A moment bootstrap for the t–J model on a branched chain with three sites per cell at n = 1/3

Spin-½ electrons move on an infinite one-dimensional lattice with sites A, B and C in each cell, and the operators c are projected so that no site is doubly occupied. Each cell's bonds, with the far end's cell offset in brackets, are of two types:
  α: A–C, B–C
  β: C–C(1)
Coordination numbers are 1 for A and B, and 4 for C.

  H = Σ_bonds [−t T_ij + J(S_i·S_j − (1/4) n_i n_j)],

with T_ij = Σ_σ (c†_iσ c_jσ + h.c.), n_i = n_i↑ + n_i↓ and S_i the spin at i. Here t = 1 and J = 0.5. There are n = 1/3 electrons per site, or 1 per cell, and e is the ground-state energy per site. Which families of operators raise the lower bound on e most?

Bounds on e are rounded outwards (lower ones down, upper ones up). Gaps and percentages come from the rounded bounds.

For any operators O_a, the matrix ⟨O_a† O_b⟩ is positive semidefinite. The expectation values (moments) of a ground state averaged over the symmetries of H obey this. So the least energy of all symmetric moments that do, and that have the given density, is a lower bound, which a sum of squares certifies. Sites are named by position, so B1 is site B of cell 1. The equations of motion
  [c↑(A0), H] = −c↑(C0) − 0.125 n(C0) c↑(A0) + 0.25(S(C0)·σ c(A0))↑ + 0.5 n(A0) c↑(C0) − (S(A0)·σ c(C0))↑,
  [c↑(C1), H] = −[c↑(C0) + c↑(A1) + c↑(B1) + c↑(C2)] − 0.125 [n(C0) + n(A1) + n(B1) + n(C2)] c↑(C1) + 0.25([S(C0) + S(A1) + S(B1) + S(C2)]·σ c(C1))↑ + 0.5 n(C1) [c↑(C0) + c↑(A1) + c↑(B1) + c↑(C2)] − (S(C1)·σ [c(C0) + c(A1) + c(B1) + c(C2)])↑
suggest which O to try, with σ the Pauli matrices.

Positive density matrices on single bonds, kept throughout, give e ≥ −0.80474. At that optimum the amplitudes g = ⟨c†_i↑ c_j↑⟩ around site C have Σg² = 2 × 0.177² + 2 × 0.250² ≈ 0.188, about at Pauli's limit ⟨n↑⟩(1 − ⟨n↑⟩) = 0.250 × 0.750 ≈ 0.188. Operators are taken from windows: those of radius 0 to 5, counted in bonds, around the site C0 hold 1, 5, 11, 17, 23 and 29 sites. Taking as O every c_i and c†_i in the largest window gives −0.70592. That optimum has Σg² = 2 × 0.168² + 2 × 0.155² ≈ 0.104. The site is empty, spin up or spin down with probabilities 0.396, 0.302 and 0.302, and Cauchy–Schwarz limits Σg² to 0.396 × 0.302 ≈ 0.120. With windows of radius 0, 1, 2, 3 and 5 this bound is −0.80474, −0.75372, −0.71375, −0.70859 and −0.70592.

Upper bounds come from trial states. Uncorrelated sites, filled at random, have energy −1/72. A Fermi sea with one fixed spin direction on each site (a net spin of 0.17 per site) gives e ≤ −0.52571. Matrix-product states of bond dimension 16, 40 and 100 give e ≤ −0.56992, −0.57083 and −0.57094. A gap is the distance from a lower bound to −0.57094, relative to the energy −1/72 + 0.57094 ≈ 0.55705 gained over the uncorrelated sites.

Each round now tries every remaining family and keeps the best. One-site operators fill the window of radius 4, and the others that of radius 3, which has 16 bonds. Here a pair i, j is a bond; l is two bonds from i; ñ_i = n_i − 2/3. Adjoints and all spin components are included. The 5-site ρ is the density matrix of the sites A0 B0 C0 A1 C1. A ground state also has ⟨[H, O]⟩ = 0, which is tried for number-conserving O of low degree whose equation needs no new moments. Trials above a size limit were skipped. Each entry is the rise of the rounded lower bound, in percent of the distance 0.13498 from −0.70592 to the upper bound, and 0 stands for anything under 0.05.
family | new moments at first | round 1 | round 2 | round 3 | round 4
{n_i, S_i, c†_i c_j} | 182 | 63.9 | 1.1 | 1.1 | 0
c_i c_j | 38 | 0 | 0 | 0 | 0
ñ_i c_j | 125 | 44.0 | 3.5 | 1.8 | kept
S_i c_j | 180 | 84.0 | kept | kept | kept
S_i S_j | 54 | 0 | 0 | 0 | 0
c†_i c_l | 206 | 0 | 0 | 0 | 0
S_i c_l | 469 | 7.9 | 8.2 | kept | kept
5-site ρ | 486 | 56.3 | 2.1 | 1.4 | not tried
⟨[H, O]⟩ = 0 | 0 | no equations | no equations | 0 | 0.2
Most of what {n_i, S_i, c†_i c_j} offered in round 1 is also supplied by S_i c_j. Most of what 5-site ρ offered in round 1 is also supplied by S_i c_j.

In the ladder each row adds to those above it. The last columns are some uncertified means at one optimum. Sums and limits use their unrounded values.
added | moments | largest matrix | seconds for this solve alone | lower bound | gap | T_ij on α | S_i·S_j on α | T_ij on β | S_i·S_j on β | n_i n_j on β | Σg² | its Cauchy–Schwarz limit
bonds only | 8 | 2 | <0.1 | −0.80474 | 42% | 0.707 | 0.000 | 1.000 | 0.000 | 0.000 | 0.188 | 0.125
c_i | 43 | 29 | <0.1 | −0.70592 | 24% | 0.670 | −0.007 | 0.622 | −0.220 | 0.293 | 0.104 | 0.120
S_i c_j | 223 | 61 | 0.3 | −0.59257 | 3.9% | 0.635 | −0.018 | 0.367 | −0.155 | 0.299 | 0.067 | 0.124
S_i c_l | 962 | 121 | 6 | −0.58149 | 1.9% | 0.620 | −0.023 | 0.373 | −0.119 | 0.317 | 0.065 | 0.124
ñ_i c_j | 1299 | 153 | 9 | −0.57911 | 1.5% | 0.616 | −0.023 | 0.381 | −0.115 | 0.262 | 0.066 | 0.124
⟨[H, O]⟩ = 0 | 1299 | 153 | 9 | −0.57883 | 1.4% | 0.617 | −0.024 | 0.377 | −0.117 | 0.265 | 0.065 | 0.124
all the others at once | 2384 | 153 | 26 | −0.57802 | 1.3% | 0.618 | −0.024 | 0.374 | −0.116 | 0.265 | 0.065 | 0.124

From the bound −0.57883 after round 4, leaving out S_i c_j costs 0.04718; c_i costs 0.04229; S_i c_l costs 0.00757; ñ_i c_j costs 0.00265; ⟨[H, O]⟩ = 0 costs 0.00028.

The gap 0.00708 of the best bound splits among the terms of H by the difference of their uncertified means:
term | coefficient per site | mean in the bound | in the best trial state | part of the gap
T_ij on α bonds | −2/3 | 0.6177 | 0.6180 | −0.0002
S_i·S_j on α bonds | 1/3 | −0.0242 | −0.0221 | 0.0007
n_i n_j on α bonds | −1/12 | 0.0375 | 0.0371 | 0.00003
T_ij on β bonds | −1/3 | 0.3737 | 0.3630 | 0.0036
S_i·S_j on β bonds | 1/6 | −0.1164 | −0.0997 | 0.0028
n_i n_j on β bonds | −1/24 | 0.2649 | 0.2610 | 0.0002

Result: −0.57802 ≤ e ≤ −0.57094, a gap of 1.3%. The best mean-field energy found, −0.52571, is too high by 0.04523 to 0.05231.